Order of two Bloch levels at M in a tetragonal lattice with space group P4mm

A particle in the infinite continuum has H = −∇² + V, with

V = −0.2 C₁ + 0.1 C₂ + 0.1 C₃
C₁ = cos z
C₂ = sin z
C₃ = cos x cos z + cos y cos z

The coordinates are the phases bᵢ·r of the cell's reciprocal basis, so ∇² = ∂x² + ∂y² + 0.75∂z², with energies in units of ħ²b₁²/2m. Reciprocal vectors G = (h, j, l) have integer entries, and |G|² = h² + j² + 0.75l².

At Bloch vector k = (1/2, 1/2, 0), sector A is even under (x, y, z) → (y, x, z), and odd under (−y, −x, z). Sector B is even under (−x, y, z) and (−y, −x, z). Bound their lowest levels, E_A and E_B, and Δ = E_B − E_A.

Bounds are rounded outwards (lower ones down, upper ones up). Percentages, and bounds on Δ for this V, come from the printed numbers.

Term by term V ≥ −(0.2×1 + 0.1×1 + 0.1×2) = −0.5, and subdividing the cell proves V ≥ v = −0.413.

Sector A has symmetrized waves of kinetic energy 0.5, 1.25, 1.25, …, of which eight are needed.

function | kinetic energy t | mean square
f₁ = sin(x/2 + y/2) | 0.5 | 1/2
f₂ = sin(x/2 + y/2) sin z | 1.25 | 1/4
f₃ = sin(x/2 + y/2) cos z | 1.25 | 1/4
f₄ = sin(3x/2 + y/2) + sin(x/2 + 3y/2) | 2.5 | 1
f₅ = sin(3x/2 + y/2) cos z + sin(x/2 + 3y/2) cos z | 3.25 | 1/2
f₆ = sin(x/2 + y/2) sin 2z | 3.5 | 1/4
f₇ = sin(x/2 + y/2) cos 2z | 3.5 | 1/4
f₈ = sin(3x/2 + y/2) cos 2z + sin(x/2 + 3y/2) cos 2z | 5.5 | 1/2

C₁f₁ = f₃
C₂f₁ = f₂
C₃f₁ = (1/2) f₅
Vf₁ = 0.1 f₂ − 0.2 f₃ + 0.05 f₅
C₁f₃ = (1/2) f₁ + (1/2) f₇
C₂f₃ = (1/2) f₆
C₃f₃ = (1/4) f₄ + (1/4) f₈
Vf₃ = −0.1 f₁ + 0.025 f₄ + 0.05 f₆ − 0.1 f₇ + 0.025 f₈

So f₁ has energy θ = 0.5, and squared couplings (after normalization) w₂ = 0.1²/2 = 0.005, w₃ = 0.2²/2 = 0.02 and w₅ = 0.05² = 0.0025. Orthogonal to f₁ and f₃, H ≥ t + v ≥ 1.25 − 0.413 = 0.837. So E = 0.4601 is a lower bound if the Schur complement of H − E on f₁ and f₃ is nonnegative. Each other function lowers that by at most the product of its couplings over t + v − E, which leaves 1/2 × [[a, b], [b, c]], with
a = 0.0399 − 0.005/0.3769 − 0.0025/2.3769 ≥ 0.02558
c = 0.39495 − 0.00125/1.6269 − 0.00625/2.6269 − 0.000625/4.6269 ≥ 0.39166
b = −0.1
As a > 0 and ac ≥ b², E_A ≥ 0.4601. From above, f₁ + u f₃ has energy (0.5 − 0.2 u + 0.625 u²)/(1 + 0.5 u²), and u = 0.26 gives E_A ≤ 0.4743.

Sector B starts at t = 0.5, 1.25, 1.25, …, of which eight are needed.

function | t | mean square
g₁ = cos(x/2) cos(y/2) | 0.5 | 1/4
g₂ = cos(x/2) cos(y/2) cos z | 1.25 | 1/8
g₃ = cos(x/2) cos(y/2) sin z | 1.25 | 1/8
g₄ = cos(3x/2) cos(y/2) + cos(x/2) cos(3y/2) | 2.5 | 1/2
g₅ = cos(3x/2) cos(y/2) cos z + cos(x/2) cos(3y/2) cos z | 3.25 | 1/4
g₆ = cos(x/2) cos(y/2) cos 2z | 3.5 | 1/8
g₇ = cos(x/2) cos(y/2) sin 2z | 3.5 | 1/8
g₈ = cos(3x/2) cos(y/2) cos 2z + cos(x/2) cos(3y/2) cos 2z | 5.5 | 1/4

C₁g₁ = g₂
C₂g₁ = g₃
C₃g₁ = g₂ + (1/2) g₅
Vg₁ = −0.1 g₂ + 0.1 g₃ + 0.05 g₅
C₁g₂ = (1/2) g₁ + (1/2) g₆
C₂g₂ = (1/2) g₇
C₃g₂ = (1/2) g₁ + (1/4) g₄ + (1/2) g₆ + (1/4) g₈
Vg₂ = −0.05 g₁ + 0.025 g₄ − 0.05 g₆ + 0.05 g₇ + 0.025 g₈

Here θ = 0.5, and w₂ = 0.1²/2 = 0.005, w₃ = 0.1²/2 = 0.005 and w₅ = 0.05² = 0.0025. Keeping g₁ and g₂, with E = 0.4784 below 1.25 − 0.413:
a = 0.0216 − 0.005/0.3586 − 0.0025/2.3586 ≥ 0.00659
c = 0.3858 − 0.00125/1.6086 − 0.0025/2.6086 − 0.000625/4.6086 ≥ 0.38392
b = −0.05
As a > 0 and ac ≥ b², E_B ≥ 0.4784. From above, g₁ + u g₂ has energy (0.5 − 0.1 u + 0.625 u²)/(1 + 0.5 u²), and u = 0.13 gives E_B ≤ 0.4934.

So far 0.0041 ≤ Δ ≤ 0.0333, which already puts A lower. Now let P project on a sector's n functions of least kinetic energy, listed above or not. Ritz's upper bound ignores the rest. Schur's lower bound keeps the couplings to them, but lowers V to −0.413 among them. Aronszajn's lowers W = V + 0.413 ≥ 0 to WP(PWP)⁻¹PW, and also bounds the second level, which Temple's inequality needs.

sector | n | Ritz (upper) | Schur | Aronszajn | Temple | (upper − best lower)/splitting | time
A | 1 | 0.500 | 0.436 | 0.444 | 0.418 | 294% | 5 ms
A | 3 | 0.4681 | 0.4667 | 0.4667 | 0.4641 | 7.4% | 4 ms
A | 9 | 0.46711 | 0.46688 | 0.46689 | 0.46633 | 1.2% | 5 ms
A | 20 | 0.46691731 | 0.46691705 | 0.46691706 | 0.46691513 | 0.0013% | 5 ms
B | 1 | 0.500 | 0.471 | 0.473 | 0.462 | 142% | 6 ms
B | 3 | 0.4869 | 0.4857 | 0.4858 | 0.4834 | 5.8% | 6 ms
B | 8 | 0.4859572 | 0.4859483 | 0.4859484 | 0.4859039 | 0.046% | 17 ms
B | 18 | 0.48594919 | 0.48594909 | 0.48594909 | 0.48594829 | 0.00053% | 9 ms

Hence 0.01903178 ≤ Δ ≤ 0.01903213, and A is lower. Among all the levels at this k (uncertified), E_A is shared by bands 2 and 3 and E_B is band 4.

First-order perturbation theory gives Δ = 0, missing the splitting. Second order gives 0.5 − 0.025/0.75 − 0.0025/2.75 ≈ 0.465758 for A, which is provably too low, by about 6.1% of |Δ|. For B it gives 0.5 − 0.01/0.75 − 0.0025/2.75 ≈ 0.485758, which is provably too low, by about 1.0% of |Δ|.

With λV in place of V, the two unrounded second-order sums predict Δ ≈ 0.02 λ².

λ | predicted | certified Δ
−1 | 0.0200 | [0.0190, 0.0191]
0.25 | 0.00125 | [0.00124, 0.00125]
0.5 | 0.00500 | [0.00493, 0.00494]
1 | 0.0200 | [0.0190, 0.0191]
2 | 0.0800 | [0.0674, 0.0675]
4 | 0.320 | [0.200, 0.201]